Proving the ground-state spin of a ligand-centred triangle of ions of spin 3/2, 1/2 and 1/2, with an extra electron as the hopping varies

The cluster has seven orbitals and 10 electrons, with model parameters in eV:
- ion A: orbitals d₁, d₂ and d₃ at ε = −11; U = 6, J = 1
- ions B and C: orbital d₁ at ε = −3; U = 6
- ligand L: orbitals x and y at ε = 0; no interaction
Each atom has Σ εᵢnᵢ + U Σ nᵢ↑nᵢ↓, plus Kanamori's (U − 5J/2)nᵢnⱼ − 2J Sᵢ·Sⱼ + J(c†ᵢ↑c†ᵢ↓cⱼ↓cⱼ↑ + h.c.) for each pair of its orbitals. The hopping −t Σσ (c†ᵢσ cⱼσ + h.c.) has t = 0.8 for A(d₁)–L(x); t = −0.4 for B(d₁)–L(x) and C(d₁)–L(x); t = 0.69 for B(d₁)–L(y); t = −0.69 for C(d₁)–L(y).

Let H(λ) be this Hamiltonian with every hopping multiplied by λ. E(S) is the finite model's lowest energy with 10 electrons and total spin S. Which spin is lowest at each point of 1.6 ≤ λ ≤ 2.4?

Lower bounds are rounded down, intervals where the spin is proved are rounded inwards, and those that contain a crossing outwards. Percentages come from the printed intervals.

Values on a grid prove nothing in between, but each E is a minimum of functions linear in λ, and so is concave. It therefore lies above the chord through any two lower bounds, between their points, and below the straight line ⟨H(λ)⟩ of any one trial state, whose slope is that state's hopping energy per unit λ. The lower bounds below come from verified Cholesky factorizations (the numbers of multiplets are 196 for S = 0, 210 for S = 1 and 35 for S = 2; 0.3 s in all), and the lines from the lowest state at each point, rounded upwards.

λ | E(0) ≥ | line above E(0) | E(1) ≥ | line above E(1) | E(2) ≥ | line above E(2)
1.6 | −28.2525 | −25.8857 − 1.4792λ | −28.2660 | −25.896 − 1.4811λ | −28.3348 | −26.0762 − 1.4116λ
2 | −28.9036 | −25.3635 − 1.7699λ | −28.9112 | −25.4385 − 1.7362λ | −28.9293 | −25.8258 − 1.5517λ
2.09 | −29.0656 | −25.2408 − 1.83λ | −29.0698 | −25.335 − 1.7869λ | −29.0701 | −25.7751 − 1.5765λ
2.15 | −29.1765 | −25.1586 − 1.8687λ | −29.1780 | −25.2662 − 1.8193λ | −29.1651 | −25.7424 − 1.5919λ
2.2 | −29.2708 | −25.0902 − 1.9002λ | −29.2696 | −25.2091 − 1.8456λ | −29.2451 | −25.7159 − 1.6041λ
2.4 | −29.6628 | −24.8188 − 2.0183λ | −29.6487 | −24.9831 − 1.9439λ | −29.5704 | −25.6157 − 1.6477λ

The lines above E(2) from λ = 1.6 and 2 meet at λ ≈ 1.78729, at a height of −28.5991. The nearest rival chord, under E(1), is at −28.5681 there and clears both ends too, so S = 2 on that whole interval. Between λ = 2.15 and 2.2, the chord under E(0) minus the line −25.2662 − 1.8193λ above E(1) goes from 0.001195 to −0.00214, which gives S = 1 from 2.15 up to 2.167. Between λ = 2.2 and 2.15, the chord under E(1) minus the line −25.0902 − 1.9002λ above E(0) goes from 0.00104 to −0.00237, which gives S = 0 from 2.2 down to 2.185. The points were chosen one at a time, each near the middle of a long stretch that was still open. Using every interval's chords and the lines from its two ends, they decide this much:

point added | proved | share of the range left open
1.6 and 2.4 | S = 2 on (1.6, 1.817); S = 0 on (2.352, 2.4) | 67%
2 | S = 2 on (1.6, 2.061); S = 0 on (2.32, 2.4) | 32%
2.2 | S = 2 on (1.6, 2.074); S = 0 on (2.191, 2.4) | 15%
2.15 | S = 2 on (1.6, 2.08); S = 1 on (2.1, 2.167); S = 0 on (2.185, 2.4) | 4.8%
2.09 | S = 2 on (1.6, 2.09); S = 1 on (2.093, 2.167); S = 0 on (2.185, 2.4) | 2.6%

The quintet and the triplet cross somewhere in 2.090 ≤ λ ≤ 2.093. At λ = 2.09 their lines' slopes are −1.5765 and −1.7869, so raising λ favours the triplet. The triplet and the singlet cross somewhere in 2.167 ≤ λ ≤ 2.185. At λ = 2.2 their lines' slopes are −1.8456 and −1.9002, so raising λ favours the singlet.